# Ruling out fractional charges with products of consecutive integers: 10 electrons in 9 orbitals of biacetyl

Biacetyl (C₄H₆O₂, SMILES CC(=O)C(C)=O, with its heavy atoms numbered from the left). Bond lengths in Å: C1–C2 1.50; C2–O3, C4–O6 1.21; C2–C4 1.54. We keep 10 electrons in 9 atom-centred combinations of RHF/6-31G* orbitals, and freeze the other 36. They are 1 = sp(C1→C2), 2 = sp(C2→C1), 3 = sp(C2→C4), 4 = sp(C4→C2), 5 = p(C2), 6 = p(O3), 7 = p(C4), 8 = p(O6), 9 = p′(O6). Only h_pp and the Coulomb integrals (pp|qq) are kept, with the mean field of the other repulsion integrals included in h.

H = Σ h_pq E_pq + ½ Σ (pq|rs) (E_pq E_rs − δ_qr E_ps), where E_pq = a†_p↑ a_q↑ + a†_p↓ a_q↓. It is defined by these rounded integrals, in units of 5 millihartree, with h_pq = h_qp and (pq|rs) = (qp|rs) = (rs|pq). Any others are zero.
h11 = −594, h22 = −773, h33 = −805, h44 = −773, h55 = −737, h66 = −595, h77 = −697, h88 = −768, h99 = −770
(11|11) = 156, (11|22) = 102, (11|33) = 73, (11|44) = 52, (11|55) = 76, (11|66) = 50, (11|77) = 44, (11|88) = 38, (11|99) = 39, (22|22) = 170, (22|33) = 128, (22|44) = 73, (22|55) = 126, (22|66) = 72, (22|77) = 58, (22|88) = 43, (22|99) = 44, (33|33) = 165, (33|44) = 102, (33|55) = 125, (33|66) = 72, (33|77) = 75, (33|88) = 49, (33|99) = 51, (44|44) = 163, (44|55) = 75, (44|66) = 51, (44|77) = 125, (44|88) = 71, (44|99) = 72, (55|55) = 129, (55|66) = 76, (55|77) = 60, (55|88) = 42, (55|99) = 43, (66|66) = 162, (66|77) = 42, (66|88) = 31, (66|99) = 31, (77|77) = 129, (77|88) = 76, (77|99) = 75, (88|88) = 162, (88|99) = 143, (99|99) = 155

Proved bounds with decimals are rounded down, and the gaps between bounds come from the printed numbers. Means, estimates and other approximate numbers below are rounded one at a time, so a list of them can miss its exact total in the last digit, and one that shows as zero may just be small. The bounds and gains that are used to compare choices come from unrounded coefficients, so a proof with rounded ones can differ from them. Choices that are combined are tuned again together, so their gains do not simply add.

With no hopping, H depends only on the occupations n_p, which are 0, 1 or 2 and add up to 10:
H = Σ h_pp n_p + ½ Σ (pp|pp) n_p (n_p − 1) + Σ_{p<q} (pp|qq) n_p n_q.
Its lowest value E belongs to the best way of assigning whole electrons to the atoms' orbitals. Finding that is hard in general, and a lower bound that is to stay tight as a real molecule's bonds are pulled apart has to solve a problem of this type. The aim is to prove which assignment is best without listing them all.

## Letting the occupations be any real numbers

Eliminate n9 with the total, and complete the square in each of the others. The weights are all positive, and the constant that is left gives E ≥ −4143.54. All the squares vanish when every orbital has the same potential, as in electronegativity equalization, which happens at
n ≈ (0.89, 0.89, 0.85, 1.00, 0.99, 1.37, 0.69, 1.48, 1.83).

## A good assignment

Rounding these so as to keep their total gives the occupations 111111112, with the energy −4124. Now try moving one electron at a time.
From 111111112, the best moves change the energy by 15 for 2 → 5, 12 for 3 → 5, 17 for 4 → 7 and 4 for 9 → 8. None of them lowers it, so E ≤ −4124.

## Using that they are integers

Any sum q of occupations, with signs, is an integer, so (q − k)(q − k − 1) ≥ 0 for every integer k. Products of any two of the n_p and 2 − n_p are nonnegative too. We may subtract positive multiples of these from H, so long as its quadratic part stays positive, and complete the squares again. A product can help only if it is negative where the bound is now reached. And if the proof is to be exact, the product must be zero for the best assignment.

So in each round we use the unrounded occupations to evaluate (q − k)(q − k − 1) for every short sum q, with the k that makes it lowest, and every product of two of the n_p and 2 − n_p. Each table below has up to ten of the negative ones, picked to favour those that are short, strongly negative, and zero for our assignment. Rounding their tuned multiples can make the quadratic part negative, so we try five choices of safety margin and number of decimals, and keep the first whose bound rounds up to the highest integer.

## Round 1

With sums of up to four occupations, there are 1578 products to choose from.

| product | its value there | gain, if it alone is added (computed) |
| --- | --- | --- |
| (n6 − 1)(n6 − 2) | −0.23 | 8.7 |
| (n8 − 1)(n8 − 2) | −0.25 | 3.5 |
| (n9 − 1)(n9 − 2) | −0.14 | 0.4 |
| n3 (n3 − 1) | −0.13 | 0.4 |
| n7 (n7 − 1) | −0.21 | 1.4 |
| (n2 + n7 − 1)(n2 + n7 − 2) | −0.24 | 1.4 |
| (n3 + n7 − 1)(n3 + n7 − 2) | −0.25 | 1.5 |
| (n4 + n8 − 2)(n4 + n8 − 3) | −0.25 | 1.8 |
| (n5 + n8 − 2)(n5 + n8 − 3) | −0.25 | 1.4 |
| (n7 + n9 − 2)(n7 + n9 − 3) | −0.25 | 1.8 |

Each of these is zero for 111111112.

Tuning all the multiples together, and leaving out those that add little, subtract
47(n6 − 1)(n6 − 2) + 14(n8 − 1)(n8 − 2) + 6 n3 (n3 − 1) + 6(n2 + n7 − 1)(n2 + n7 − 2)
Completing the squares exactly then gives E ≥ −4129.45.

## Round 2

With the best multiples, the squares now vanish at n ≈ (0.92, 0.97, 1.00, 0.78, 1.03, 1.00, 1.03, 1.00, 2.26).

| product | its value there | gain, if it alone is added (computed) |
| --- | --- | --- |
| (n9 − 2)(n9 − 3) | −0.19 | 0.0 |
| n4 (n4 − 1) | −0.17 | 0.3 |
| n9 (2 − n9) | −0.59 | 0.1 |
| (n1 + n4 − 1)(n1 + n4 − 2) | −0.21 | 0.4 |
| (n1 − n9 + 2)(n1 − n9 + 1) | −0.22 | 0.0 |
| (n3 + n9 − 3)(n3 + n9 − 4) | −0.19 | 0.0 |
| (n4 − n9 + 2)(n4 − n9 + 1) | −0.25 | 0.0 |
| (n5 + n9 − 3)(n5 + n9 − 4) | −0.21 | 0.0 |
| (n7 + n9 − 3)(n7 + n9 − 4) | −0.21 | 0.0 |
| (n8 + n9 − 3)(n8 + n9 − 4) | −0.19 | 4.4 |

Each of these is zero for 111111112.

Tuning all the multiples together, and leaving out those that add little, subtract in all
51(n6 − 1)(n6 − 2) + 11(n8 − 1)(n8 − 2) + 9 n3 (n3 − 1) + 5(n2 + n7 − 1)(n2 + n7 − 2) + 7 n4 (n4 − 1) + 33(n8 + n9 − 3)(n8 + n9 − 4)
Completing the squares exactly then gives E ≥ −4124.26.

## Result

Every assignment has an integer energy, so the bound can be rounded up. That proves that E = −4124 exactly for this Hamiltonian, and that no assignment is better than 111111112. Letting the occupations be any real numbers made the first bound too low by about 98 millihartree.

# The same method for 10 electrons in 9 orbitals of biacetyl with its C2–C4 bond stretched to 1.75 Å

Biacetyl (C₄H₆O₂, SMILES CC(=O)C(C)=O, with its heavy atoms numbered from the left), with its C2–C4 bond stretched from 1.54 to 1.75 Å. Bond lengths in Å: C1–C2 1.49; C2–O3, C4–O6 1.21. We keep 10 electrons in 9 atom-centred combinations of RHF/6-31G* orbitals, and freeze the other 36. They are 1 = sp(C1→C2), 2 = sp(C2→C1), 3 = sp(C2→C4), 4 = sp(C4→C2), 5 = p(C2), 6 = p(O3), 7 = p(C4), 8 = p(O6), 9 = p′(O6). Only h_pp and the Coulomb integrals (pp|qq) are kept, with the mean field of the other repulsion integrals included in h.

H = Σ h_pq E_pq + ½ Σ (pq|rs) (E_pq E_rs − δ_qr E_ps), where E_pq = a†_p↑ a_q↑ + a†_p↓ a_q↓. It is defined by these rounded integrals, in units of 5 millihartree, with h_pq = h_qp and (pq|rs) = (qp|rs) = (rs|pq). Any others are zero.
h11 = −578, h22 = −748, h33 = −768, h44 = −738, h55 = −711, h66 = −586, h77 = −668, h88 = −754, h99 = −756
(11|11) = 156, (11|22) = 102, (11|33) = 71, (11|44) = 48, (11|55) = 76, (11|66) = 50, (11|77) = 41, (11|88) = 36, (11|99) = 37, (22|22) = 170, (22|33) = 123, (22|44) = 66, (22|55) = 126, (22|66) = 71, (22|77) = 52, (22|88) = 40, (22|99) = 41, (33|33) = 155, (33|44) = 90, (33|55) = 120, (33|66) = 72, (33|77) = 68, (33|88) = 46, (33|99) = 47, (44|44) = 153, (44|55) = 68, (44|66) = 48, (44|77) = 120, (44|88) = 70, (44|99) = 71, (55|55) = 128, (55|66) = 76, (55|77) = 54, (55|88) = 39, (55|99) = 40, (66|66) = 162, (66|77) = 39, (66|88) = 29, (66|99) = 30, (77|77) = 128, (77|88) = 76, (77|99) = 74, (88|88) = 162, (88|99) = 143, (99|99) = 156

With no hopping, H depends only on the occupations n_p, which are 0, 1 or 2 and add up to 10:
H = Σ h_pp n_p + ½ Σ (pp|pp) n_p (n_p − 1) + Σ_{p<q} (pp|qq) n_p n_q.
Its lowest value E belongs to the best way of assigning whole electrons to the atoms' orbitals.

## Letting the occupations be any real numbers

Eliminate n9 with the total, and complete the square in each of the others. The weights are all positive, and the constant that is left gives E ≥ −4043.01. All the squares vanish when every orbital has the same potential, as in electronegativity equalization, which happens at
n ≈ (0.87, 0.94, 0.96, 1.13, 0.82, 1.39, 0.59, 1.52, 1.77).

## A good assignment

Rounding these so as to keep their total gives the occupations 111111112, with the energy −4024. Now try moving one electron at a time.
From 111111112, the best moves change the energy by 16 for 2 → 5, 17 for 5 → 6, 17 for 7 → 4 and 4 for 9 → 8. None of them lowers it, so E ≤ −4024.

## Round 1

With sums of up to four occupations, there are 1578 products to choose from.

| product | its value there | gain, if it alone is added (computed) |
| --- | --- | --- |
| (n6 − 1)(n6 − 2) | −0.24 | 9.5 |
| (n8 − 1)(n8 − 2) | −0.25 | 3.4 |
| (n9 − 1)(n9 − 2) | −0.18 | 0.8 |
| n5 (n5 − 1) | −0.14 | 0.3 |
| n7 (n7 − 1) | −0.24 | 2.6 |
| (n1 + n7 − 1)(n1 + n7 − 2) | −0.25 | 2.7 |
| (n2 + n7 − 1)(n2 + n7 − 2) | −0.25 | 1.9 |
| (n2 + n8 − 2)(n2 + n8 − 3) | −0.25 | 1.8 |
| (n3 + n8 − 2)(n3 + n8 − 3) | −0.25 | 1.9 |
| (n4 + n6 − 2)(n4 + n6 − 3) | −0.25 | 3.1 |

Each of these is zero for 111111112.

Tuning all the multiples together, and leaving out those that add little, subtract
48(n6 − 1)(n6 − 2) + 12(n8 − 1)(n8 − 2) + 8(n1 + n7 − 1)(n1 + n7 − 2) + 4(n2 + n7 − 1)(n2 + n7 − 2)
Completing the squares exactly then gives E ≥ −4027.77.

## Round 2

With the best multiples the quadratic part becomes flat in some directions, so the bound is now reached on a whole line or plane, and what matters is a product's mean over a distribution there. The distribution that the products so far can't rule out has means and variances of about
(0.95, 0.89, 0.97, 1.03, 1.08, 1.00, 0.77, 1.57, 1.74) and (0.00, 0.00, 0.00, 0.08, 0.01, 0.00, 0.17, 0.25, 0.14).

| product | its mean there | gain, if it alone is added (computed) |
| --- | --- | --- |
| n2 (n2 − 1) | −0.09 | 0.2 |
| (n4 + n7 − 1)(n4 + n7 − 2) | −0.14 | 0.6 |
| (n4 + n9 − 2)(n4 + n9 − 3) | −0.17 | 0.1 |
| (n4 − n8 + 1)(n4 − n8) | −0.20 | 0.5 |
| (n7 + n8 − 2)(n7 + n8 − 3) | −0.22 | 0.2 |
| (n8 + n9 − 3)(n8 + n9 − 4) | −0.20 | 3.2 |
| (n3 + n7 + n8 − 3)(n3 + n7 + n8 − 4) | −0.21 | 0.1 |
| (n4 + n5 − n8)(n4 + n5 − n8 − 1) | −0.23 | 0.3 |
| (n5 + n7 + n8 − 3)(n5 + n7 + n8 − 4) | −0.21 | 0.2 |
| (n6 + n7 + n8 − 3)(n6 + n7 + n8 − 4) | −0.21 | 0.2 |

Each of these is zero for 111111112.

Tuning all the multiples together, and leaving out those that add little, subtract in all
52(n6 − 1)(n6 − 2) + 12(n8 − 1)(n8 − 2) + 4(n1 + n7 − 1)(n1 + n7 − 2) + 6 n2 (n2 − 1) + 30(n8 + n9 − 3)(n8 + n9 − 4)
Completing the squares exactly then gives E ≥ −4024.09.

## Result

Every assignment has an integer energy, so the bound can be rounded up. That proves that E = −4024 exactly for this Hamiltonian, and that no assignment is better than 111111112. Letting the occupations be any real numbers made the first bound too low by about 95 millihartree.

# The same method for 10 electrons in 9 orbitals of biacetyl with its C2–C4 bond stretched to 3.20 Å

Biacetyl (C₄H₆O₂, SMILES CC(=O)C(C)=O, with its heavy atoms numbered from the left), with its C2–C4 bond stretched from 1.54 to 3.20 Å. Bond lengths in Å: C1–C2 1.50; C2–O3, C4–O6 1.21. We keep 10 electrons in 9 atom-centred combinations of RHF/6-31G* orbitals, and freeze the other 36. They are 1 = sp(C1→C2), 2 = sp(C2→C1), 3 = sp(C2→C4), 4 = sp(C4→C2), 5 = p(C2), 6 = p(O3), 7 = p(C4), 8 = p(O6), 9 = p′(O6). Only h_pp and the Coulomb integrals (pp|qq) are kept, with the mean field of the other repulsion integrals included in h.

H = Σ h_pq E_pq + ½ Σ (pq|rs) (E_pq E_rs − δ_qr E_ps), where E_pq = a†_p↑ a_q↑ + a†_p↓ a_q↓. It is defined by these rounded integrals, in units of 5 millihartree, with h_pq = h_qp and (pq|rs) = (qp|rs) = (rs|pq). Any others are zero.
h11 = −510, h22 = −657, h33 = −604, h44 = −579, h55 = −613, h66 = −553, h77 = −547, h88 = −684, h99 = −687
(11|11) = 156, (11|22) = 101, (11|33) = 65, (11|44) = 32, (11|55) = 75, (11|66) = 49, (11|77) = 27, (11|88) = 24, (11|99) = 25, (22|22) = 168, (22|33) = 108, (22|44) = 39, (22|55) = 125, (22|66) = 69, (22|77) = 32, (22|88) = 27, (22|99) = 27, (33|33) = 118, (33|44) = 48, (33|55) = 105, (33|66) = 73, (33|77) = 39, (33|88) = 31, (33|99) = 32, (44|44) = 114, (44|55) = 40, (44|66) = 37, (44|77) = 104, (44|88) = 66, (44|99) = 67, (55|55) = 127, (55|66) = 76, (55|77) = 32, (55|88) = 26, (55|99) = 27, (66|66) = 163, (66|77) = 26, (66|88) = 22, (66|99) = 23, (77|77) = 127, (77|88) = 76, (77|99) = 74, (88|88) = 163, (88|99) = 144, (99|99) = 157

With no hopping, H depends only on the occupations n_p, which are 0, 1 or 2 and add up to 10:
H = Σ h_pp n_p + ½ Σ (pp|pp) n_p (n_p − 1) + Σ_{p<q} (pp|qq) n_p n_q.
Its lowest value E belongs to the best way of assigning whole electrons to the atoms' orbitals.

## Letting the occupations be any real numbers

Eliminate n9 with the total, and complete the square in each of the others. The weights are all positive, and the constant that is left gives E ≥ −3579.96. All the squares vanish when every orbital has the same potential, as in electronegativity equalization, which happens at
n ≈ (0.83, 1.24, 0.59, 1.62, 0.81, 1.47, 0.20, 1.47, 1.76).

## A good assignment

Rounding these so as to keep their total gives the occupations 111211012, with the energy −3558. Now try moving one electron at a time.
From 111211012, the best moves change the energy by 12 for 3 → 5, 8 for 3 → 6, 6 for 4 → 7 and 3 for 9 → 8. None of them lowers it, so E ≤ −3558.

## Round 1

With sums of up to four occupations, there are 1578 products to choose from.

| product | its value there | gain, if it alone is added (computed) |
| --- | --- | --- |
| (n2 − 1)(n2 − 2) | −0.18 | 1.1 |
| (n4 − 1)(n4 − 2) | −0.23 | 1.8 |
| (n6 − 1)(n6 − 2) | −0.25 | 13.1 |
| (n8 − 1)(n8 − 2) | −0.25 | 3.3 |
| (n9 − 1)(n9 − 2) | −0.18 | 0.8 |
| n1 (n1 − 1) | −0.14 | 1.4 |
| n3 (n3 − 1) | −0.24 | 2.4 |
| n5 (n5 − 1) | −0.15 | 0.4 |
| n7 (n7 − 1) | −0.16 | 0.6 |
| (n1 + n4 − 2)(n1 + n4 − 3) | −0.25 | 2.2 |

Each of these is zero for 111211012.

Tuning all the multiples together, and leaving out those that add little, subtract
7(n4 − 1)(n4 − 2) + 46(n6 − 1)(n6 − 2) + 14(n8 − 1)(n8 − 2) + 12 n1 (n1 − 1) + 11 n3 (n3 − 1) + 4 n5 (n5 − 1)
Completing the squares exactly then gives E ≥ −3560.57.

## Round 2

With the best multiples the quadratic part becomes flat in some directions, so the bound is now reached on a whole line or plane, and what matters is a product's mean over a distribution there. The distribution that the products so far can't rule out has means and variances of about
(1.00, 0.97, 0.96, 1.96, 0.97, 1.00, −0.06, 1.38, 1.83) and (0.00, 0.00, 0.04, 0.04, 0.03, 0.00, 0.03, 0.24, 0.19).

| product | its mean there | gain, if it alone is added (computed) |
| --- | --- | --- |
| (n3 + n8 − 2)(n3 + n8 − 3) | −0.14 | 0.0 |
| (n4 − n8)(n4 − n8 − 1) | −0.16 | 0.1 |
| (n5 − n8 + 1)(n5 − n8) | −0.15 | 0.1 |
| (n7 + n8 − 1)(n7 + n8 − 2) | −0.12 | 0.1 |
| (n8 + n9 − 3)(n8 + n9 − 4) | −0.16 | 1.7 |
| (n3 + n7 + n8 − 2)(n3 + n7 + n8 − 3) | −0.19 | 0.0 |
| (n3 + n8 − n4)(n3 + n8 − n4 − 1) | −0.23 | 0.1 |
| (n3 + n8 − n5 − 1)(n3 + n8 − n5 − 2) | −0.22 | 0.0 |
| (n4 + n5 + n9 − 4)(n4 + n5 + n9 − 5) | −0.18 | 0.0 |
| (n4 + n5 − n8 − 1)(n4 + n5 − n8 − 2) | −0.24 | 0.1 |

Each of these is zero for 111211012.

Tuning all the multiples together, and leaving out those that add little, subtract in all
4(n4 − 1)(n4 − 2) + 49(n6 − 1)(n6 − 2) + 8(n8 − 1)(n8 − 2) + 9 n1 (n1 − 1) + 10 n3 (n3 − 1) + 4 n5 (n5 − 1) + 5(n7 + n8 − 1)(n7 + n8 − 2) + 24(n8 + n9 − 3)(n8 + n9 − 4)
Completing the squares exactly then gives E ≥ −3558.26.

## Result

Every assignment has an integer energy, so the bound can be rounded up. That proves that E = −3558 exactly for this Hamiltonian, and that no assignment is better than 111211012. Letting the occupations be any real numbers made the first bound too low by about 110 millihartree.

# The same method for H₇²⁺ as a straight chain with spacing 1.70 Å

H₇²⁺, as a straight chain with spacing 1.70 Å. We keep all 5 electrons, in 7 atom-centred combinations of ROHF/cc-pVDZ orbitals of the doublet. They are 1 = s(H1), 2 = s(H2), 3 = s(H3), 4 = s(H4), 5 = s(H5), 6 = s(H6), 7 = s(H7). Only h_pp and the Coulomb integrals (pp|qq) are kept, with the mean field of the other repulsion integrals included in h.

H = Σ h_pq E_pq + ½ Σ (pq|rs) (E_pq E_rs − δ_qr E_ps), where E_pq = a†_p↑ a_q↑ + a†_p↓ a_q↓. It is defined by these rounded integrals, in units of 10 millihartree, with h_pq = h_qp and (pq|rs) = (qp|rs) = (rs|pq). Any others are zero.
h11 = −125, h22 = −150, h33 = −159, h44 = −163, h55 = −159, h66 = −150, h77 = −125
(11|11) = 69, (11|22) = 30, (11|33) = 16, (11|44) = 10, (11|55) = 8, (11|66) = 6, (11|77) = 5, (22|22) = 68, (22|33) = 30, (22|44) = 16, (22|55) = 10, (22|66) = 8, (22|77) = 6, (33|33) = 71, (33|44) = 30, (33|55) = 15, (33|66) = 10, (33|77) = 8, (44|44) = 69, (44|55) = 30, (44|66) = 16, (44|77) = 10, (55|55) = 71, (55|66) = 30, (55|77) = 16, (66|66) = 68, (66|77) = 30, (77|77) = 69

With no hopping, H depends only on the occupations n_p, which are 0, 1 or 2 and add up to 5:
H = Σ h_pp n_p + ½ Σ (pp|pp) n_p (n_p − 1) + Σ_{p<q} (pp|qq) n_p n_q.
Its lowest value E belongs to the best way of assigning whole electrons to the atoms' orbitals.

## Letting the occupations be any real numbers

Eliminate n7 with the total, and complete the square in each of the others. The weights are all positive, and the constant that is left gives E ≥ −613.53. All the squares vanish when every orbital has the same potential, as in electronegativity equalization, which happens at
n ≈ (0.60, 0.76, 0.74, 0.79, 0.74, 0.76, 0.60).

## A good assignment

Rounding these so as to keep their total gives the occupations 0111110, with the energy −586. Now try moving one electron at a time.
From 0111110, the best moves change the energy by 1 for 2 → 1, 3 for 3 → 1, 3 for 5 → 7 and 1 for 6 → 7. None of them lowers it, so E ≤ −586.

## Round 1

With sums of up to four occupations, there are 560 products to choose from.

| product | its value there | gain, if it alone is added (computed) |
| --- | --- | --- |
| n1 (n1 − 1) | −0.24 | 5.0 |
| n2 (n2 − 1) | −0.18 | 1.3 |
| n3 (n3 − 1) | −0.19 | 1.7 |
| n4 (n4 − 1) | −0.17 | 1.1 |
| n5 (n5 − 1) | −0.19 | 1.7 |
| n6 (n6 − 1) | −0.18 | 1.3 |
| n7 (n7 − 1) | −0.24 | 5.0 |
| (n2 + n3 − 1)(n2 + n3 − 2) | −0.25 | 4.8 |
| (n2 + n5 − 1)(n2 + n5 − 2) | −0.25 | 3.1 |
| (n3 + n6 − 1)(n3 + n6 − 2) | −0.25 | 3.1 |

Each of these is zero for 0111110.

Tuning all the multiples together, and leaving out those that add little, subtract
24 n1 (n1 − 1) + 10.3 n2 (n2 − 1) + 16.5 n3 (n3 − 1) + 15.6 n4 (n4 − 1) + 16.4 n5 (n5 − 1) + 10.3 n6 (n6 − 1) + 23.9 n7 (n7 − 1)
Completing the squares exactly then gives E ≥ −589.77.

## Round 2

With the best multiples the quadratic part becomes flat in some directions, so the bound is now reached on a whole line or plane, and what matters is a product's mean over a distribution there. The distribution that the products so far can't rule out has means and variances of about
(0.48, 0.78, 0.86, 0.78, 0.86, 0.78, 0.48) and (0.25, 0.17, 0.12, 0.17, 0.12, 0.17, 0.25).

| product | its mean there | gain, if it alone is added (computed) |
| --- | --- | --- |
| (n1 + n2 − 1)(n1 + n2 − 2) | −0.17 | 0.4 |
| (n2 + n3 − 1)(n2 + n3 − 2) | −0.16 | 0.2 |
| (n2 + n6 − 1)(n2 + n6 − 2) | −0.15 | 0.1 |
| (n3 + n4 − 1)(n3 + n4 − 2) | −0.20 | 0.5 |
| (n4 + n5 − 1)(n4 + n5 − 2) | −0.20 | 0.5 |
| (n5 + n6 − 1)(n5 + n6 − 2) | −0.16 | 0.2 |
| (n6 + n7 − 1)(n6 + n7 − 2) | −0.17 | 0.4 |
| (n2 + n3 + n6 − 2)(n2 + n3 + n6 − 3) | −0.22 | 0.3 |
| (n2 + n5 + n6 − 2)(n2 + n5 + n6 − 3) | −0.22 | 0.3 |
| (n3 + n4 + n5 − 2)(n3 + n4 + n5 − 3) | −0.21 | 0.7 |

Each of these is zero for 0111110.

Tuning all the multiples together, and leaving out those that add little, subtract in all
21 n1 (n1 − 1) + 11 n2 (n2 − 1) + 10 n3 (n3 − 1) + 9 n4 (n4 − 1) + 11 n5 (n5 − 1) + 11 n6 (n6 − 1) + 22 n7 (n7 − 1) + 6(n1 + n2 − 1)(n1 + n2 − 2) + 5(n2 + n3 − 1)(n2 + n3 − 2) + 8(n3 + n4 − 1)(n3 + n4 − 2) + 8(n4 + n5 − 1)(n4 + n5 − 2) + 4(n5 + n6 − 1)(n5 + n6 − 2) + 6(n6 + n7 − 1)(n6 + n7 − 2)
Completing the squares exactly then gives E ≥ −586.24.

## Result

Every assignment has an integer energy, so the bound can be rounded up. That proves that E = −586 exactly for this Hamiltonian, and that no assignment is better than 0111110. Letting the occupations be any real numbers made the first bound too low by about 275 millihartree.

# The same method for 8 electrons in 7 orbitals of the singlet [CH]N=N with its C–H4 bond stretched to 2.15 Å

The singlet CH₂N₂ (SMILES [CH]N=N, with its heavy atoms numbered from the left), with its C–H4 bond stretched from 1.05 to 2.15 Å. Bond lengths in Å: C–N2 1.18; N2–N3 1.21. We keep 8 electrons in 7 atom-centred combinations of RHF/cc-pVDZ orbitals, and freeze the other 14. They are 1 = p(C), 2 = p(N2), 3 = p′(C), 4 = p′(N2), 5 = s(H4), 6 = sp(C), 7 = p(N3). Only h_pp and the Coulomb integrals (pp|qq) are kept, with the mean field of the other repulsion integrals included in h.

H = Σ h_pq E_pq + ½ Σ (pq|rs) (E_pq E_rs − δ_qr E_ps), where E_pq = a†_p↑ a_q↑ + a†_p↓ a_q↓. It is defined by these rounded integrals, in millihartree, with h_pq = h_qp and (pq|rs) = (qp|rs) = (rs|pq). Any others are zero.
h11 = −3124, h22 = −3371, h33 = −3110, h44 = −3418, h55 = −1885, h66 = −3180, h77 = −2415
(11|11) = 604, (11|22) = 380, (11|33) = 548, (11|44) = 371, (11|55) = 232, (11|66) = 552, (11|77) = 232, (22|22) = 761, (22|33) = 361, (22|44) = 689, (22|55) = 167, (22|66) = 318, (22|77) = 368, (33|33) = 625, (33|44) = 371, (33|55) = 266, (33|66) = 557, (33|77) = 210, (44|44) = 780, (44|55) = 167, (44|66) = 321, (44|77) = 382, (55|55) = 646, (55|66) = 258, (55|77) = 123, (66|66) = 654, (66|77) = 193, (77|77) = 708

With no hopping, H depends only on the occupations n_p, which are 0, 1 or 2 and add up to 8:
H = Σ h_pp n_p + ½ Σ (pp|pp) n_p (n_p − 1) + Σ_{p<q} (pp|qq) n_p n_q.
Its lowest value E belongs to the best way of assigning whole electrons to the atoms' orbitals.

## Letting the occupations be any real numbers

Eliminate n7 with the total, and complete the square in each of the others. The weights are all positive, and the constant that is left gives E ≥ −13983.1. All the squares vanish when every orbital has the same potential, as in electronegativity equalization, which happens at
n ≈ (0.29, 1.31, 0.22, 1.39, 0.99, 2.60, 1.19).

## A good assignment

Rounding these so as to keep their total gives the occupations 0202121, with the energy −13538. Now try moving one electron at a time.
From 0202121, the best moves change the energy by −373 for 2 → 1, −356 for 2 → 3, −356 for 4 → 1 and −358 for 4 → 3. Take 2 → 1.
From 1102121, the best moves change the energy by 17 for 1 → 3, 17 for 4 → 2, 147 for 4 → 3 and 137 for 6 → 3. None of them lowers it, so E ≤ −13911.

## Round 1

With sums of up to four occupations, there are 560 products to choose from.

| product | its value there | gain, if it alone is added (computed) |
| --- | --- | --- |
| (2 − n3)(2 − n6) | −1.08 | 22 |
| (n2 − 1)(n2 − 2) | −0.21 | 7 |
| (n4 − 1)(n4 − 2) | −0.24 | 11 |
| (n6 − 2)(n6 − 3) | −0.24 | 10 |
| (n7 − 1)(n7 − 2) | −0.16 | 11 |
| n1 (n1 − 1) | −0.20 | 4 |
| n3 (n3 − 1) | −0.17 | 2 |
| n6 (2 − n6) | −1.57 | 22 |
| (n1 + n3)(n1 + n3 − 1) | −0.25 | 11 |
| (n2 + n7 − 2)(n2 + n7 − 3) | −0.25 | 15 |

Each of these is zero for 1102121.

Tuning all the multiples together, and leaving out those that add little, subtract
49(2 − n3)(2 − n6) + 62.6(n4 − 1)(n4 − 2) + 117.1(n7 − 1)(n7 − 2) + 50.8 n3 (n3 − 1)
Completing the squares exactly then gives E ≥ −13921.9.

## Round 2

With the best multiples the quadratic part becomes flat in some directions, so the bound is now reached on a whole line or plane, and what matters is a product's mean over a distribution there. The distribution that the products so far can't rule out has means and variances of about
(0.75, 1.43, 0.40, 1.33, 1.08, 2.00, 1.01) and (0.17, 0.13, 0.24, 0.22, 0.00, 0.00, 0.01).

| product | its mean there | gain, if it alone is added (computed) |
| --- | --- | --- |
| (n2 − 1)(n2 − 2) | −0.12 | 1 |
| (n5 − 1)(n5 − 2) | −0.07 | 1 |
| (n1 + n2 − 2)(n1 + n2 − 3) | −0.14 | 0 |
| (n1 − n4 + 1)(n1 − n4) | −0.24 | 2 |
| (n2 + n4 − 2)(n2 + n4 − 3) | −0.17 | 9 |
| (n2 + n5 − 2)(n2 + n5 − 3) | −0.16 | 2 |
| (n2 − n7)(n2 − n7 − 1) | −0.17 | 1 |
| (n3 + n4 − 1)(n3 + n4 − 2) | −0.20 | 1 |
| (n1 + n5 − n4)(n1 + n5 − n4 − 1) | −0.25 | 2 |
| (n1 + n6 − n4 − 1)(n1 + n6 − n4 − 2) | −0.24 | 2 |

Each of these is zero for 1102121.

Tuning all the multiples together, and leaving out those that add little, subtract in all
52(2 − n3)(2 − n6) + 56(n4 − 1)(n4 − 2) + 63(n7 − 1)(n7 − 2) + 49 n3 (n3 − 1) + 58(n5 − 1)(n5 − 2) + 78(n2 + n4 − 2)(n2 + n4 − 3) + 7(n2 − n7)(n2 − n7 − 1)
Completing the squares exactly then gives E ≥ −13911.6.

## Result

Every assignment has an integer energy, so the bound can be rounded up. That proves that E = −13911 exactly for this Hamiltonian, and that no assignment is better than 1102121. Letting the occupations be any real numbers made the first bound too low by about 72 millihartree.